Bounds on ground-state correlations in the Hubbard model on the square lattice of columnar dimers at n = 3/4

Spin-½ electrons move on an infinite two-dimensional lattice with sites A and B in each cell. Each cell's bonds, with the far end's cell offset in brackets, are of three types:
  α (dimers): A–B, with t = 1
  β (between dimers): B–A(1,0), with t = 0.8
  γ (between dimers): A–A(0,1), B–B(0,1), with t = 0.8
Each site has four bonds.

  H = −Σ_bonds t T_ij + Σ_sites U d_i,

with T_ij = Σ_σ (c†_iσ c_jσ + h.c.), n_i = n_i↑ + n_i↓ and d_i = n_i↑ n_i↓. Here U = 10. There are n = 3/4 electrons per site, or 3/2 per cell, and e is the ground-state energy per site. What can be proved about ⟨d(A00)⟩ and ⟨S(A00)·S(B00)⟩, with S_i the spin at i, and about other local means, in any ground state averaged over the translations and point symmetries of H? Sites are named by position, so B10 is site B of cell (1,0).

Bounds and proved ranges are rounded outwards (lower ends down, upper ends up), and a tiny safety margin can shift even round values. Percentages and ratios come from the printed numbers.

Averaging also over spin rotations changes none of the means bounded here. The state's expectation values (moments) have the given density, and obey four more kinds of constraint. Minimizing and maximizing a mean over all symmetric moments that do so is a semidefinite program, whose dual certifies the range.

Positivity: ⟨O†O⟩ ≥ 0 for every O on one bond, and for all linear combinations of the following. Operators are taken from windows: those of radius 0 to 2, counted in bonds, around the site A00 hold 1, 5 and 13 sites. The largest supplies c_i; b_i. That of radius 1 supplies S_i; {n_i, n_i²}; c_i c_i; c†_i c_j; c_i c_j; ñ_i c_j; S_i c_j; c†_i c_j c_j; S_i S_j; S_i c_l; ñ_i c_l. Here a pair i, j is a bond; l is two bonds from i; ñ_i = n_i − 1; b_iσ = (2n_i,−σ − 1)c_iσ. Adjoints and all spin components are included. Positivity is also imposed for all O on the sites A00 B00 A01, A00 B00 A10, B00 B01 A10 and A00 A01 A02. These involve 782 moments and give e ≥ −0.940.

Energy: a ground state lies below every trial state. Uncorrelated sites, filled at random so as to minimize just the on-site terms, have energy 0. A Hartree–Fock state (local spins up to 0.38, a net spin of 0.38 per site) gives e ≤ −0.561. Separate strips holding 7/8 of the bonds, in matrix-product states of bond dimension 120, give e ≤ −0.671. So the moments' energy is held below −0.671.

Stationarity: ⟨[H, O]⟩ = 0 for every number-conserving O. A search among O of low degree gave eleven independent equations with no new moments, raising the bound to −0.939. Examples follow. We write P_ij = c†_i↑ c†_i↓ c_j↓ c_j↑ + h.c., X_ij = Σ_σ (c†_iσ c_jσ + h.c.) n_i,−σ, Y_ij = Σ_σ (c†_iσ c_jσ + h.c.)(n_i,−σ − n_j,−σ)², S_ij = ½ c†_i σ c_j + h.c. (σ being the Pauli matrices) and R_kij = c†_k↑ c†_k↓ (c_i↓ c_j↑ + c_j↓ c_i↑) + h.c.
O = Σ_σ n_i,−σ c†_iσ c_jσ − h.c., with i = B00, j = A00, gives after merging equivalent terms
  4⟨d(A00)⟩ − ⟨n(A00) n(B00)⟩ + 4⟨S(A00)·S(B00)⟩ + 2⟨P(A00,B00)⟩ + 5⟨Y(A00,B00)⟩ + 1.6⟨X(A00,B01)⟩ + 0.8⟨X(A00,A10)⟩ − 0.8⟨n(B00) T(A00,B01)⟩ + 3.2⟨S(B00)·S(A00,B01)⟩ + 1.6⟨R(B00,A00,B01)⟩ − 0.4⟨n(B00) T(A00,A10)⟩ + 1.6⟨S(B00)·S(A00,A10)⟩ + 0.8⟨R(B00,A00,A10)⟩ = 0.
Without stationarity, the moments found at the lowest and highest ⟨d(A00)⟩ make it −1.22 and 1.90.
O = Σ_σ n_i,−σ c†_iσ c_jσ − h.c., with i = A10, j = B00, gives after merging equivalent terms
  3.2⟨d(A00)⟩ + ⟨X(A10,A00)⟩ − 0.8⟨n(B00) n(A10)⟩ + 3.2⟨S(B00)·S(A10)⟩ + 1.6⟨P(B00,A10)⟩ + 5⟨Y(B00,A10)⟩ + 1.6⟨X(B00,A11)⟩ − 0.5⟨n(A10) T(B00,B10)⟩ + 2⟨S(A10)·S(B00,B10)⟩ + ⟨R(A10,B00,B10)⟩ − 0.8⟨n(A10) T(B00,A11)⟩ + 3.2⟨S(A10)·S(B00,A11)⟩ + 1.6⟨R(A10,B00,A11)⟩ = 0.
Without stationarity, the moments found at the lowest and highest ⟨d(A00)⟩ make it −1.10 and 1.70.
O = Σ_σ n_i,−σ c†_iσ c_jσ − h.c., with i = A12, j = A11, gives after merging equivalent terms
  3.2⟨d(A11)⟩ − 0.8⟨n(A11) n(A12)⟩ + 3.2⟨S(A11)·S(A12)⟩ + 1.6⟨P(A11,A12)⟩ + 5⟨Y(A11,A12)⟩ + ⟨X(A11,B12)⟩ + 0.8⟨X(B01,A12)⟩ + 0.8⟨X(A10,A12)⟩ − 0.5⟨n(A12) T(A11,B12)⟩ + 2⟨S(A12)·S(A11,B12)⟩ + ⟨R(A12,A11,B12)⟩ − 0.4⟨n(A12) T(B02,A11)⟩ + 1.6⟨S(A12)·S(B02,A11)⟩ + 0.8⟨R(A12,B02,A11)⟩ − 0.4⟨n(A12) T(A11,A13)⟩ + 1.6⟨S(A12)·S(A11,A13)⟩ + 0.8⟨R(A12,A11,A13)⟩ = 0.
Without stationarity, the moments found at the lowest and highest ⟨d(A00)⟩ make it −1.09 and 1.43.

Stability: the state is a ground state of H − μN for some chemical potential μ, so ⟨O†[H − μN, O]⟩ ≥ 0. This is imposed for linear combinations of one-site operators from the window of radius 1. Since μ is unknown, they have to conserve N. For Hermitian O it is the sum rule ⟨[O, [H, O]]⟩ ≥ 0:
  O = d(A10) gives ⟨X(A10,B10)⟩ + 1.6⟨X(A10,A11)⟩ + 0.8⟨X(B00,A10)⟩ ≥ 0;
  O = n(A10) gives ⟨T(A10,B10)⟩ + 1.6⟨T(A10,A11)⟩ + 0.8⟨T(B00,A10)⟩ ≥ 0.

The table has the proved ranges as constraints are added, and then as some are weakened again.
constraints | ⟨d(A00)⟩ | ⟨S(A00)·S(B00)⟩ | seconds
single bonds and energy | 0.000 to 0.188 | −0.563 to 0.188 | 0.1
positivity and energy | 0.000 to 0.072 | −0.475 to 0.159 | 3
+ stationarity | 0.000 to 0.061 | −0.469 to 0.158 | 4
+ stability | 0.000 to 0.061 | −0.469 to 0.158 | 4
all four, with the mean-field ceiling −0.561 | 0.000 to 0.074 | −0.498 to 0.168 | 4
no energy ceiling | 0.000 to 0.376 | −0.544 to 0.188 | 4
no energy ceiling and no stability | 0.000 to 0.376 | −0.544 to 0.188 | 3
For ⟨d(A00)⟩, stationarity narrows the range by 15%. With no ceiling it is 6.2 times as wide. For ⟨S(A00)·S(B00)⟩, stationarity narrows the range by 1.1%. With no ceiling it is 1.2 times as wide.

With all constraints, the proved ranges are these, beside uncertified values.
mean | bonds apart | proved range | best trial state | mean field
⟨d(A00)⟩ | 0 | 0.000 to 0.061 | 0.015 | 0.000
⟨T(A00,A01)⟩ | 1 | 0.062 to 0.901 | 0.428 | 0.312
⟨T(A00,B00)⟩ | 1 | −0.068 to 1.050 | 0.616 | 0.395
⟨T(B00,A10)⟩ | 1 | −0.221 to 1.013 | 0.429 | 0.285
⟨T(B00,A11)⟩ | 2 | −0.498 to 0.622 | 0.088 | −0.151
⟨T(B00,B10)⟩ | 2 | −0.679 to 0.732 | −0.007 | −0.063
⟨S(A00)·S(B00)⟩ | 1 | −0.469 to 0.158 | −0.189 | 0.131
⟨S(A00)·S(A01)⟩ | 1 | −0.320 to 0.149 | −0.073 | 0.135
⟨S(B00)·S(A10)⟩ | 1 | −0.471 to 0.162 | −0.076 | 0.136
⟨S(B00)·S(B10)⟩ | 2 | −0.485 to 0.171 | 0.027 | 0.140
⟨S(B00)·S(A11)⟩ | 2 | −0.331 to 0.167 | −0.006 | 0.139
⟨n(B00) n(A10)⟩ | 1 | 0.408 to 0.712 | 0.542 | 0.542
⟨n(A00) n(A01)⟩ | 1 | 0.416 to 0.689 | 0.533 | 0.538
⟨n(A00) n(B00)⟩ | 1 | 0.409 to 0.699 | 0.529 | 0.523
⟨n(B00) n(A11)⟩ | 2 | 0.416 to 0.725 | 0.557 | 0.557
⟨P(B00,A10)⟩ | 1 | −0.073 to 0.092 | 0.006 | 0.000

The sign of the spin correlation is left open for ⟨S(A00)·S(B00)⟩, ⟨S(A00)·S(A01)⟩, ⟨S(B00)·S(A10)⟩, ⟨S(B00)·S(B10)⟩ and ⟨S(B00)·S(A11)⟩. The energy itself is known to 40% of the 0.671 gained over the uncorrelated sites: −0.939 ≤ e ≤ −0.671.